A lower bound worked in full for triplet P₃⁺ with P1–P2 at 3.4 Å, (4e, 4o)

The model geometry, chosen for the triplet, is linear, with these bond lengths in Å: P1–P2, P2–P3 1.99. From there P1–P2 is set to 3.4 Å, the pieces moving rigidly. H is the Coulomb Hamiltonian of 4 electrons in the 4 natural orbitals of a ³A₂ CASSCF/cc-pVDZ solution, with 20 inner orbitals (12 a₁, 4 b₁, 4 b₂) kept full.

Orbitals (C2v labels; main atomic weights):
1 (a₁): σ(P–P); P2 3p 46%, P3 3p 18%, P2 3s 15%
2 (b₁), 3 (b₂): P1 3pπ
4 (a₁): σ*(P1–P2); P1 3p 76%, non-valence 10%

With E_pq = Σ_σ a†_pσ a_qσ, and leaving out the constant energy of the nuclei and inner orbitals, H = Σ h_pq E_pq + ½ Σ (pq|rs)(E_pq E_rs − δ_qr E_ps). The integrals below, rounded to whole millihartrees (mEh), define this finite model, whose lower bounds say nothing about the continuum. Those not related to them by permutation symmetry are zero.
h₁₁ = −1330, h₂₂ = −1425, h₃₃ = −1425, h₄₄ = −1316, h₁₄ = −83
(11|11) = 321, (22|22) = 446, (33|33) = 446, (44|44) = 336, (11|22) = 206, (11|33) = 206, (11|44) = 264, (22|33) = 396, (22|44) = 326, (33|44) = 326
(12|12) = 10, (13|13) = 10, (14|14) = 70, (23|23) = 25, (24|24) = 18, (34|34) = 18
(11|14) = −50, (12|24) = 8, (13|34) = 8, (14|22) = 78, (14|33) = 78, (14|44) = 34

Enclose its lowest triplet energy E by a trial state and a certificate short enough to check.

Energy bounds are rounded outwards (lower ones down, upper ones up), and floors on eigenvalues and the certificate's constant are rounded down. Gaps come from the printed energies.

The determinant Φ with occupations |2110⟩ and parallel open spins has E₀ = 2h₁₁ + h₂₂ + h₃₃ + (11|11) + 2(11|22) + 2(11|33) + (22|33) − (12|12) − (13|13) − (23|23) = −4014. These orthogonal functions have its spin:
E₄₁²Φ/2, with coupling to Φ (14|14) = 70, lies −2h₁₁ + 2h₄₄ − (11|11) + (44|44) − 2(11|22) − 2(11|33) + 2(22|44) + 2(33|44) + (12|12) + (13|13) − (24|24) − (34|34) = 507 above it
E₄₂E₂₁Φ, with squared norm 2 and coupling to Φ h₁₄ + (11|14) + (12|24) + (14|22) + (14|33) = 31
E₃₁E₄₃Φ, with squared norm 2 and coupling to Φ −h₁₄ − (11|14) + (12|24) + 2(13|34) − (14|22) − (14|33) = 1
On Φ and these, H − E₀ has the lower triangle [0; 70, 507; 31, 83, 377; 1, −115, −67, 345]. The coefficients 1, −0.14, −0.06, −0.06 give E ≤ −4014 − 11.9236/1.034 ≤ −4025.53. Full CI, which is numerically exact, gives E ≤ −4025.537, so the correlation energy E₀ − E is 11.537 mEh.

On 4 electrons, H is a sum over pairs of K = (h + h′)/3 + v, where h and h′ act on the pair's two electrons and v is their repulsion. A triplet has on average 2 singlet and 4 triplet pairs. Each costs at least K's lowest eigenvalue for its spin (the D condition). The normalized pair 11 has 2×(−1330)/3 + 321 = −565.7, and 12 has (−1330 − 1425)/3 + 206 ± 10. Here are K's blocks, as rounded lower triangles, each with a floor on its eigenvalues that was proved by exact elimination.
Singlet 11, 14, 22, 33, 44: [−565.7; −109.8, −548.0; 10.0, 11.3, −504.0; 10.0, 11.3, 25.0, −504.0; 70.0, 9.0, 18.0, 18.0, −541.3] ≥ −690.8
Singlet 12, 24: [−702.3; 58.3, −569.7] ≥ −724.4
Singlet 13, 34: [−702.3; 58.3, −569.7] ≥ −724.4
Singlet 23: −529.0
Triplet 12, 24: [−722.3; −42.3, −605.7] ≥ −736.1
Triplet 13, 34: [−722.3; −42.3, −605.7] ≥ −736.1
Triplet 14: −688.0
Triplet 23: −579.0
So E ≥ −2×724.4 − 4×736.1 = −4393.2, a gap of 3187% of the correlation energy.

Holes give the Q condition. The full shell has the Fock elements F₁₁ = −1330 + 321 + 2×206 − 10 + 2×206 − 10 + 2×264 − 70 = 253, F₂₂ = −1425 + 446 + 2×206 − 10 + 2×396 − 25 + 2×326 − 18 = 824, F₃₃ = −1425 + 446 + 2×206 − 10 + 2×396 − 25 + 2×326 − 18 = 824, F₄₄ = −1316 + 336 + 2×264 − 70 + 2×326 − 18 + 2×326 − 18 = 746 and F₁₄ = 197, and the energy tr(h + F) = −2849. Its 4 holes have −F for h and the same repulsion, and form 2 singlet and 4 triplet pairs.
Singlet 11, 14, 22, 33, 44: [152.3; −163.6, 1.0; 10.0, 11.3, −103.3; 10.0, 11.3, 25.0, −103.3; 70.0, −44.8, 18.0, 18.0, −161.3] ≥ −183.3
Singlet 12, 24: [−143.0; 20.3, −179.3] ≥ −188.5
Singlet 13, 34: [−143.0; 20.3, −179.3] ≥ −188.5
Singlet 23: at least −128.4
Triplet 12, 24: [−163.0; −4.3, −215.3] ≥ −215.7
Triplet 13, 34: [−163.0; −4.3, −215.3] ≥ −215.7
Triplet 14: −139.0
Triplet 23: at least −178.4
So E ≥ −2849 − 2×188.5 − 4×215.7 = −4088.8, a gap of 548%.

Subtracting squares first does better. Let γ_pq = ⟨E_pq⟩ and Γ_pq,rs = Σ_στ ⟨a†_pσ a†_qτ a_sτ a_rσ⟩ = Γ_qp,sr = Γ_rs,pq in a real state, so that ⟨H⟩ = Σ h_pq γ_pq + ½ Σ (pr|qs) Γ_pq,rs. ‖B‖² is ⟨B†B⟩ summed over any spin components, P†_pq = a†_p↑a†_q↓ + a†_q↑a†_p↓ (one term if p = q), and σ_pq = a†_p σ a_q with Pauli's matrices.
s₁ = ‖P†₁₁ − 0.81P†₁₄ + 0.14P†₄₄‖² = 2.3318 − 1.6561γ₁₁ − 0.6757γ₄₄ + 1.8468γ₁₄ + 0.5Γ₁₁,₁₁ + 0.6561Γ₁₄,₁₄ + 0.6561Γ₁₄,₄₁ + 0.0098Γ₄₄,₄₄ − 1.62Γ₁₁,₁₄ + 0.14Γ₁₁,₄₄ − 0.2268Γ₁₄,₄₄
s₂ = ‖P†₁₁ + 0.87P†₂₂ + 0.87P†₃₃ + 0.15P†₄₄‖² = 2.5363 − γ₁₁ − 0.7569γ₂₂ − 0.7569γ₃₃ − 0.0225γ₄₄ + 0.5Γ₁₁,₁₁ + 0.37845Γ₂₂,₂₂ + 0.37845Γ₃₃,₃₃ + 0.01125Γ₄₄,₄₄ + 0.87Γ₁₁,₂₂ + 0.87Γ₁₁,₃₃ + 0.15Γ₁₁,₄₄ + 0.7569Γ₂₂,₃₃ + 0.1305Γ₂₂,₄₄ + 0.1305Γ₃₃,₄₄
s₃ = ‖σ₁₄ − 0.14σ₄₁ − 0.07σ₂₂ − 0.07σ₃₃‖² = 0.0588γ₁₁ + 0.0147γ₂₂ + 0.0147γ₃₃ + 3γ₄₄ − 2.0392Γ₁₄,₁₄ − 1.0196Γ₁₄,₄₁ − 0.0147Γ₂₂,₂₂ − 0.0098Γ₂₃,₂₃ − 0.0196Γ₂₃,₃₂ − 0.0147Γ₃₃,₃₃ + 0.84Γ₁₁,₄₄ + 0.2408Γ₁₂,₂₄ + 0.1204Γ₁₂,₄₂ + 0.2408Γ₁₃,₃₄ + 0.1204Γ₁₃,₄₃
s₄ = ‖E₁₁ − E₂₂ − E₃₃ + 0.91E₄₄‖² = γ₁₁ + γ₂₂ + γ₃₃ + 0.8281γ₄₄ + Γ₁₁,₁₁ − 2Γ₁₂,₁₂ − 2Γ₁₃,₁₃ + 1.82Γ₁₄,₁₄ + Γ₂₂,₂₂ + 2Γ₂₃,₂₃ − 1.82Γ₂₄,₂₄ + Γ₃₃,₃₃ − 1.82Γ₃₄,₃₄ + 0.8281Γ₄₄,₄₄
s₅ = ‖σ₄₄ + 0.44σ₁₄ − 0.07σ₄₁‖² = 0.0147γ₁₁ + 3.5808γ₄₄ − 0.42γ₁₄ − 0.397Γ₁₄,₁₄ − 0.1985Γ₁₄,₄₁ − 3Γ₄₄,₄₄ + 0.1848Γ₁₁,₄₄ − 2.22Γ₁₄,₄₄

In ⟨H⟩ − 150s₁ − 10s₂ − 51s₃ − 15s₄ − 10.7s₅, these coefficients change:
constant: −2.3318×150 − 2.5363×10 ≥ −375.14
γ₁₁: −1330 + 1.6561×150 + 10 − 0.0588×51 − 15 − 0.0147×10.7 ≈ −1089.74
γ₂₂: −1425 + 0.7569×10 − 0.0147×51 − 15 ≈ −1433.18
γ₃₃: −1425 + 0.7569×10 − 0.0147×51 − 15 ≈ −1433.18
γ₄₄: −1316 + 0.6757×150 + 0.0225×10 − 3×51 − 0.8281×15 − 3.5808×10.7 ≈ −1418.16
γ₁₄: −166 − 1.8468×150 + 0.42×10.7 ≈ −438.53
Γ₁₁,₁₁: 160.5 − 0.5×150 − 0.5×10 − 15 = 65.5
Γ₁₂,₁₂: 206 + 2×15 = 236
Γ₁₃,₁₃: 206 + 2×15 = 236
Γ₁₄,₁₄: 264 − 0.6561×150 + 2.0392×51 − 1.82×15 + 0.397×10.7 ≈ 246.53
Γ₁₄,₄₁: 70 − 0.6561×150 + 1.0196×51 + 0.1985×10.7 ≈ 25.71
Γ₂₂,₂₂: 223 − 0.37845×10 + 0.0147×51 − 15 ≈ 204.97
Γ₂₃,₂₃: 396 + 0.0098×51 − 2×15 ≈ 366.5
Γ₂₃,₃₂: 25 + 0.0196×51 ≈ 26
Γ₂₄,₂₄: 326 + 1.82×15 = 353.3
Γ₃₃,₃₃: 223 − 0.37845×10 + 0.0147×51 − 15 ≈ 204.97
Γ₃₄,₃₄: 326 + 1.82×15 = 353.3
Γ₄₄,₄₄: 168 − 0.0098×150 − 0.01125×10 − 0.8281×15 + 3×10.7 ≈ 186.1
Γ₁₁,₁₄: −100 + 1.62×150 = 143
Γ₁₁,₂₂: 10 − 0.87×10 = 1.3
Γ₁₁,₃₃: 10 − 0.87×10 = 1.3
Γ₁₁,₄₄: 70 − 0.14×150 − 0.15×10 − 0.84×51 − 0.1848×10.7 ≈ 2.68
Γ₁₂,₂₄: 16 − 0.2408×51 ≈ 3.72
Γ₁₂,₄₂: 156 − 0.1204×51 ≈ 149.86
Γ₁₃,₃₄: 16 − 0.2408×51 ≈ 3.72
Γ₁₃,₄₃: 156 − 0.1204×51 ≈ 149.86
Γ₁₄,₄₄: 68 + 0.2268×150 + 2.22×10.7 ≈ 125.77
Γ₂₂,₃₃: 25 − 0.7569×10 ≈ 17.43
Γ₂₂,₄₄: 18 − 0.1305×10 ≈ 16.7
Γ₃₃,₄₄: 18 − 0.1305×10 ≈ 16.7
Sharing each, unrounded, among its equal moments gives new integrals, and a new K.
Singlet 11, 14, 22, 33, 44: [−595.49; −2.25, −563.73; 1.30, 11.31, −545.52; 1.30, 11.31, 17.43, −545.52; 2.68, −14.43, 16.70, 16.70, −573.25] ≥ −595.88
Singlet 12, 24: [−594.97; 3.70, −579.15] ≥ −595.80
Singlet 13, 34: [−594.97; 3.70, −579.15] ≥ −595.80
Singlet 23: at least −562.96
Triplet 12, 24: [−614.97; 0.02, −615.15] ≥ −615.16
Triplet 13, 34: [−614.97; 0.02, −615.15] ≥ −615.16
Triplet 14: at least −615.15
Triplet 23: at least −614.96
So E ≥ −375.14 − 2×595.88 − 4×615.16 = −4027.54, a gap of 17%, and with the short trial state −4027.54 ≤ E ≤ −4025.53.

What each square buys, with the weights optimized afresh each time:
square | E ≥ with those up to it | E ≥ with all but it
s₁ | −4166.0 | −4303
s₂ | −4136.3 | −4033.8
s₃ | −4117.1 | −4129.4
s₄ | −4066.8 | −4112.3
s₅ | −4026.9 | −4066.8

A semidefinite program over all squares of aa, a†a† and a†a (DQG) certifies −4026.337 (a gap of 6.9%, in 0.02 s). Adding T1 and T2′, the sums of two squares of cubic operators whose three-electron terms cancel, gives −4025.538 (exact but for rounding).